Glauber dynamics of the Ising antiferromagnet in a field on the honeycomb bilayer

Every site of the honeycomb bilayer (each site has 3 in-plane bonds and 1 interlayer bond) has a spin + or −. A configuration's weight has a factor 2/3 per bond with equal spins and 2 per +. At rate 1 each site is redrawn given the rest. Bound the generator's least nonzero decay rate Δ, for all large periodic systems whose sides are multiples of 6 cells.

All bounds and ranges are rounded outwards (lower limits down, upper ones up). The percentage width comes from the printed bounds.

Dobrushin's bound. A one-site difference between two coupled copies heals at rate 1. It spreads to a neighbour no faster than its influence, the total variation by which it changes that neighbour's law. So Δ ≥ 1 − Σ influence. Throughout, outside neighbours are treated as independent, even if shared or adjacent, which only adds cases. A site's law, as one neighbour (the partner) changes, with one row for each value of its odds:
other neighbours | odds +:− without the partner | P(+) if the partner is +, − | influence
in-plane bond:
in-plane ++, interlayer + | 16:27 | 32/113, 8/17 | 360/1921
in-plane ++, interlayer − | 4:3 | 8/17, 2/3 | 10/51
in-plane +−, interlayer − | 3:1 | 2/3, 9/11 | 5/33
in-plane −−, interlayer − | 27:4 | 9/11, 81/89 | 90/979
interlayer bond:
in-plane +++ | 16:27 | 32/113, 8/17 | 360/1921
in-plane ++− | 4:3 | 8/17, 2/3 | 10/51
in-plane +−− | 3:1 | 2/3, 9/11 | 5/33
in-plane −−− | 27:4 | 9/11, 81/89 | 90/979
Here 1 − (3·10/51 + 1·10/51) gives Δ ≥ 11/51.

Pairs. Minus the generator is a sum H of projectors hₓ = 1 − (conditional average over site x), which commute unless adjacent, so H² ≥ H + Σ{h,h′} over bonds. Also {h,h′} ≥ −c(h + h′), with c the two sites' maximal correlation given the rest. The largest distinct values:
bond | their odds without each other | joint weights | c²
in-plane | 4:3, 4:3 | [[16,18], [18,9]] | 180²/(34·27·34·27) = 100/2601
interlayer | 4:3, 4:3 | [[16,18], [18,9]] | 180²/(34·27·34·27) = 100/2601
So the largest c on each bond equals the largest influence, and this gains nothing on Dobrushin.

The coefficient of h may depend on the other sites, which h leaves alone. An exact check shows {h,h′} + ah + a′h′ ≥ 0 with these a, listed by the site's odds without its partner, for partner +, −:
in-plane bond: 16:27 → 0.18, 0.2; 27:4 → 0.09, 0.17; 4:3 → 0.18, 0.23; 3:1 → 0.14, 0.22
interlayer bond: 16:27 → 0.19, 0.2; 27:4 → 0.08, 0.23; 4:3 → 0.18, 0.23; 3:1 → 0.14, 0.21
Over its bonds, a site's a add up, for example, to 3·0.18 + 0.19 = 0.73 amid in-plane +++, interlayer +; 3·0.18 + 0.2 = 0.74 amid in-plane +++, interlayer −; 0.2 + 2·0.18 + 0.18 = 0.74 amid in-plane ++−, interlayer +; 0.23 + 2·0.14 + 0.23 = 0.74 amid in-plane ++−, interlayer −; 2·0.23 + 0.14 + 0.14 = 0.74 amid in-plane +−−, interlayer +; 0.09 + 2·0.22 + 0.21 = 0.74 amid in-plane +−−, interlayer −; 3·0.22 + 0.08 = 0.74 amid in-plane −−−, interlayer +. The largest possible sum is 0.74, so Δ ≥ 0.26.

Clusters. A semidefinite program shares the products in H² among the bonds and the connected sets of k sites, so that each set's Σb{h,h′} + Σah is ≥ 0 for every boundary. Then Δ ≥ 1 − Σa, summed over the sets that contain a site.
k | shapes | boundary cases | Δ ≥ (each a constant) | Δ ≥ (each a depends on the neighbours) | unknowns in the latter | seconds
2 | 2 | 20 | 0.215 | 0.280 | 16 | 0.02
3 | 2 | 98 | 0.225 | 0.293 | 66 | 0.1
4 | 6 | 467 | 0.239 | 0.299 | 175 | 4
Without the positive products of non-neighbours, k = 4 gives 0.294.

Upper bound. Δ ≤ ⟨H²⟩/⟨H⟩ for any test function. Take Σεₓuₓ, with u = 1, −1 on +, − and ε alternating in sign. With dₓ = hₓuₓ, the ratio is 1 + 2Σ_bonds Re(ε*ε′)⟨dd′⟩/Σ_sites |ε|²⟨d²⟩. Each average lies between its extremes over all boundary conditions of a surrounding patch:
patch | ⟨d²⟩ | ⟨dd′⟩ in-plane | ⟨dd′⟩ interlayer | Δ ≤
8 sites (0.02 s) | 0.708 to 0.887 | 0.113 to 0.169 | 0.124 to 0.164 | 0.479
10 sites (0.02 s) | 0.72 to 0.885 | 0.116 to 0.166 | 0.126 to 0.162 | 0.465
14 sites (0.03 s) | 0.741 to 0.876 | 0.121 to 0.161 | 0.129 to 0.157 | 0.439
20 sites (0.7 s) | 0.779 to 0.868 | 0.127 to 0.153 | 0.135 to 0.149 | 0.406
Per cell, the last is 1 + (−12·0.127 − 4·0.135)/(4·0.868). So 0.299 ≤ Δ ≤ 0.406, a width of 26% of the upper bound.